An electron on a dipole of charges ±1 at a separation of 6, lowest π state: a moment bootstrap for the energy, and which identities to add

An electron moves around two fixed point charges on the z axis: A, of charge 1, at z = −3, and B, of charge −1, at z = 3. Its distances are a from A and b from B. E is the lowest level with angular momentum 1 about the z axis. In atomic units, without the constant Coulomb energy between A and B,
  H = −∇²/2 + V, with V = 1/b − 1/a.
A large variational calculation gives E ≈ −0.0063208 (computed), and the continuum for this symmetry starts at 0. The task is to prove a lower bound without a basis set.

The configurations are |a − b| ≤ 6 ≤ a + b. Let c = (a² + b² − 36)/(2ab), the cosine of the angle between the directions to A and B. The lowest state is unique and has no nodes beyond those that its symmetry forces, so it is χ times a function of a and b, where χ = x + iy. As ∇²χ = 0, ∇²(χf) = χΔf, where Δf = ∇²f + 2∇χ·∇f/χ. Then
  |∇a|² = 1, |∇b|² = 1, ∇a·∇b = c, Δa = 4/a, Δb = 4/b.

Let ψ be the lowest state, ⟨X⟩ the mean of X with weight |ψ|², and g = ∇ ln(ψ/χ). For any function f, ⟨f(H − E)⟩ = 0, which after integrating by parts reads
  ⟨f|g|²/2 + f(V − E) − Δf/4⟩ = 0.
For any vector field Y, integrating by parts gives
  ⟨Y·g + div Y/2⟩ = 0,
where div includes the weight |χ|², so that div(h∇v) = ∇h·∇v + hΔv. Here Y and ∇f must stay bounded near the charges, have no jumps, and grow at most like a power, so that no boundary term is left. The bootstrap keeps a few of these identities, forgets that they come from a wave function, and allows any probability distribution of the configuration and of g that satisfies them. The bound is the lowest energy of any allowed distribution. An identity that this distribution already satisfies can't improve it alone. One that it violates may not either, if other distributions tie with it. To prove a bound, add the identities with multipliers, so that f and Y become sums. Completing the square in g gives
  ⟨f(V − E) − Δf/4 + div Y/2 − |Y|²/(2f)⟩ ≤ 0, provided that f ≥ 0.
So if the function in these brackets is nowhere negative with E₀ in place of E, then (E − E₀)⟨f⟩ ≥ 0, and E ≥ E₀. “Proved” means that this was verified rigorously for all configurations by Bernstein subdivision. Proved bounds are rounded down, and the gaps and their percentages come from the bounds and E as printed. Limits are for ε → 0⁺, and a vanishing probability can still add to a mean that is large there. The distributions are rounded, so they meet even the kept identities only to within about 3% of their terms.

Each round scans a list of 28 simple identities for single additions, taking each f with its matching Y. It also looks for groups, by adding all the identities up to some degree and, if they gain, dropping the least useful in turn. It sets aside additions that gain too little, are numerically doubtful, or would bring more than 6 new identities or 17 in all. Of the rest it keeps the one with the largest estimate of ln(old gap/new gap)/(n + 1), even if another has a better bound. Here n is the number of identities added, and the gap is to the computed E. Any other additions shown are picked afterwards, and only if their bounds are worse and don't nearly tie. The tests on the distributions also come afterwards, and play no part in the choice.

Start with (1), (2) and (3):
  (1) f = 1: ⟨|g|²⟩/2 + ⟨1/b⟩ − ⟨1/a⟩ − E = 0.
  (2) Y = ∇a: ⟨∇a·g⟩ + 2⟨1/a⟩ = 0.
  (3) Y = ∇b: ⟨∇b·g⟩ + 2⟨1/b⟩ = 0.
With f = 1 and Y = 0.514∇a − 0.16∇b, E ≥ −0.064 is proved, which leaves a gap of 0.058 to the computed E.

Round 1. Some of the candidate identities:
  (4) f = b: ⟨b|g|²⟩/2 − ⟨1/b⟩ + 1 − ⟨b/a⟩ − E⟨b⟩ = 0.
Adding identities to those kept so far would give (computed):
  (4): E ≥ −0.015
Keep (4). With f = 1 + 0.06b and Y = 0.7∇a − 0.17∇b, E ≥ −0.0156 is proved, which leaves a gap of 0.0093.
The allowed distribution with the lowest energy is about this one (computed), which no wave function has:
  probability 0.89 at a = 8.9, b = 14.9 (on the axis, on the side of A), with g = −0.37∇a + 0.09∇b
  probability 0.11 at a = 1.75, b = 4.25 (between A and B, on the side of A), with g = −0.558∇a + 0.14∇b

Round 2. Some of the candidate identities, tested on this distribution with E = −0.0156:
  (5) Y = b∇a: ⟨b∇a·g⟩ + 2⟨b/a⟩ + ⟨c⟩/2 = 0.
    Here the left side is −4.04 + 3.51 + 0.39 ≈ −0.14.
  (6) Y = b∇b: ⟨b∇b·g⟩ + 5/2 = 0.
    Here the left side is −3.39 + 2.50 ≈ −0.89.
  (7) Y = a∇a: ⟨a∇a·g⟩ + 5/2 = 0.
    Here the left side is −2.35 + 2.50 ≈ 0.15.
  (8) f = a²: ⟨a²|g|²⟩/2 − 5/2 + ⟨a²/b⟩ − ⟨a⟩ − E⟨a²⟩ = 0.
    Here the left side is 2.85 − 2.50 + 4.81 − 8.11 + 1.11 ≈ −1.84.
  (9) Y = a²∇a: ⟨a²∇a·g⟩ + 3⟨a⟩ = 0.
    Here the left side is −20.0 + 24.3 ≈ 4.3.
  (10) Y = a²∇b: ⟨a²∇b·g⟩ + 2⟨a²/b⟩ + ⟨ac⟩ = 0.
    Here the left side is −19.5 + 9.6 + 7.7 ≈ −2.2.
  (11) f = b²: ⟨b²|g|²⟩/2 − 5/2 − ⟨b²/a⟩ + ⟨b⟩ − E⟨b²⟩ = 0.
    Here the left side is 8.2 − 2.5 − 23.3 + 13.7 + 3.1 ≈ −0.8.
  (12) Y = b²∇a: ⟨b²∇a·g⟩ + 2⟨b²/a⟩ + ⟨bc⟩ = 0.
    Here the left side is −56.7 + 46.7 + 12.8 ≈ 2.8.
  (13) Y = b²∇b: ⟨b²∇b·g⟩ + 3⟨b⟩ = 0.
    Here the left side is −53.9 + 41.2 ≈ −12.7.
Adding identities to those kept so far would give (computed):
  (5), (6) and (7): E ≥ −0.0078
  (5): E ≥ −0.0149
  (8), (9) and (10): E ≥ −0.0101
  (7): E ≥ −0.0148
  (11), (12) and (13): E ≥ −0.0098
Keep (5), (6) and (7). Leaving one of them out would give, for example (computed):
  (5) and (7) alone: E ≥ −0.0133
  (5) and (6) alone: E ≥ −0.0087
With f = 1 + 0.367b and Y = (1.206 + 0.04a + 0.066b)∇a + (−0.017 − 0.065b)∇b, E ≥ −0.0078 is proved, which leaves a gap of 0.0015.
The allowed distribution with the lowest energy is about this one (computed), which no wave function has:
  probability 0.901 at a = 6.6, b = 10.4 (on the side of A), with g = −0.448∇a + 0.144∇b
  probability 0.06 at a = 39, b = 33 (on the axis, on the side of B), with g = −0.377∇a + 0.165∇b
  probability 0.039 at a = 1.75, b = 4.25 (between A and B, on the side of A), with g = −0.608∇a + 0.11∇b
  probability 0.0081ε at a = ε, b = 6 + ε (at A), with g = −0.5∇a + 0.13∇b

Round 3. Some of the candidate identities, tested on this distribution with E = −0.0078:
  (14) f = a: ⟨a|g|²⟩/2 − ⟨1/a⟩ − 1 + ⟨a/b⟩ − E⟨a⟩ = 0.
    Here the left side is 0.41 − 0.17 − 1.00 + 0.66 + 0.07 ≈ −0.03.
  (15) Y = a∇b: ⟨a∇b·g⟩ + 2⟨a/b⟩ + ⟨c⟩/2 = 0.
    Here the left side is −1.84 + 1.32 + 0.39 ≈ −0.13.
  (16) f = ab: ⟨ab|g|²⟩/2 − ⟨a/b⟩ − ⟨b/a⟩ + ⟨a⟩ − ⟨b⟩ − ⟨c⟩/2 − E⟨ab⟩ = 0.
    Here the left side is 5.3 − 0.7 − 1.6 + 8.4 − 11.5 − 0.4 + 1.1 ≈ 0.6.
  (17) Y = ab∇a: ⟨ab∇a·g⟩ + 5⟨b⟩/2 + ⟨ac⟩/2 = 0.
    Here the left side is −36.8 + 28.8 + 3.6 ≈ −4.4.
  (9) as above.
    Here the left side is −32.3 + 25.1 ≈ −7.2.
  (8) as above.
    Here the left side is 4.29 − 2.50 + 6.57 − 8.35 + 1.02 ≈ 1.03.
Adding identities to those kept so far would give (computed):
  (8), (9), (14), (15), (16) and (17): E ≥ −0.00706
  (14) and (15): E ≥ −0.00768
  (15): E ≥ −0.00768
Keep (8), (9), (14), (15), (16) and (17). Leaving one of them out would give, for example (computed):
  (9), (14), (15), (16) and (17) alone: E ≥ −0.00762
  (8), (14), (15), (16) and (17) alone: E ≥ −0.00723
With f = 1 + 0.1a + 0.114b − 0.0105a² + 0.0106ab and Y = (0.6336 + 0.049a + 0.0492b − 0.0012a² + 0.0012ab)∇a + (−0.04 − 0.064a − 0.007b)∇b, E ≥ −0.00709 is proved, which leaves a gap of 0.00077.
The allowed distribution with the lowest energy is about this one (computed), which no wave function has:
  probability 0.517 at a = 10.1, b = 12.4 (on the side of A), with g = −0.48∇a + 0.21∇b
  probability 0.41 at a = 4.9, b = 9.7 (on the side of A), with g = −0.484∇a + 0.148∇b
  probability 0.03 at a = 1.1, b = 4.9 (between A and B, on the side of A), with g = −0.545∇a + 0.084∇b
  probability 0.022 at a = 34, b = 40 (on the axis, on the side of A), with g = −0.402∇a + 0.222∇b
  probability 0.014 at a = 3.65, b = 2.35 (between A and B, on the side of B), with g = −0.582∇a + 0.183∇b
  probability 0.007 at a = 33, b = 36 (on the side of A), with g = −0.433∇a + 0.251∇b
  probability 3.9ε² at a = 1/ε + 6, b = 1/ε (far away, on the axis, on the side of B), with g = 0

Round 4. Some of the candidate identities, tested on this distribution with E = −0.00709:
  (18) Y = ab∇b: ⟨ab∇b·g⟩ + 5⟨a⟩/2 + ⟨bc⟩/2 = 0.
    Here the left side is −25.6 + 20.7 + 5.0 ≈ 0.1.
  (19) Y = ab²∇b: ⟨ab²∇b·g⟩ + 3⟨ab⟩ + ⟨b²c⟩/2 = 0.
    Here the left side is −488 + 380 + 75 ≈ −33.
  (20) f = a²b: ⟨a²b|g|²⟩/2 − ⟨a²/b⟩ − 5⟨b⟩/2 + ⟨a²⟩ − ⟨ab⟩ − ⟨ac⟩ − E⟨a²b⟩ = 0.
    Here the left side tends to +∞.
  (21) Y = a²b∇a: ⟨a²b∇a·g⟩ + 3⟨ab⟩ + ⟨a²c⟩/2 = 0.
    Here the left side is −462 + 380 + 46 ≈ −36.
  (13) as above.
    Here the left side is −34.6 + 35.1 ≈ 0.5.
  (12) as above.
    Here the left side is −45.8 + 35.5 + 10.0 ≈ −0.3.
Adding identities to those kept so far would give (computed):
  (18), (19), (20) and (21): E ≥ −0.00658
  (13): E ≥ −0.00703
  (12): no gain (meaning under about 1% of what is left to gain)
Keep (18), (19), (20) and (21). Leaving one of them out would give, for example (computed):
  (18), (20) and (21) alone: E ≥ −0.00673
  (18), (19) and (20) alone: E ≥ −0.00676
With f = 1 + 0.067a + 0.1042b − 0.0077a² − 0.0028ab + 0.0002a²b and Y = (0.7377 + 0.0257a + 0.0167b − 0.0022a² − 0.00103ab + 0.00007a²b)∇a + (−0.0576 − 0.05a − 0.0148b + 0.0032ab − 0.000056ab²)∇b, E ≥ −0.00659 is proved, which leaves a gap of 0.00027.

With 17 identities, the gap is 0.47% of the first one, and 4.3% of the binding energy.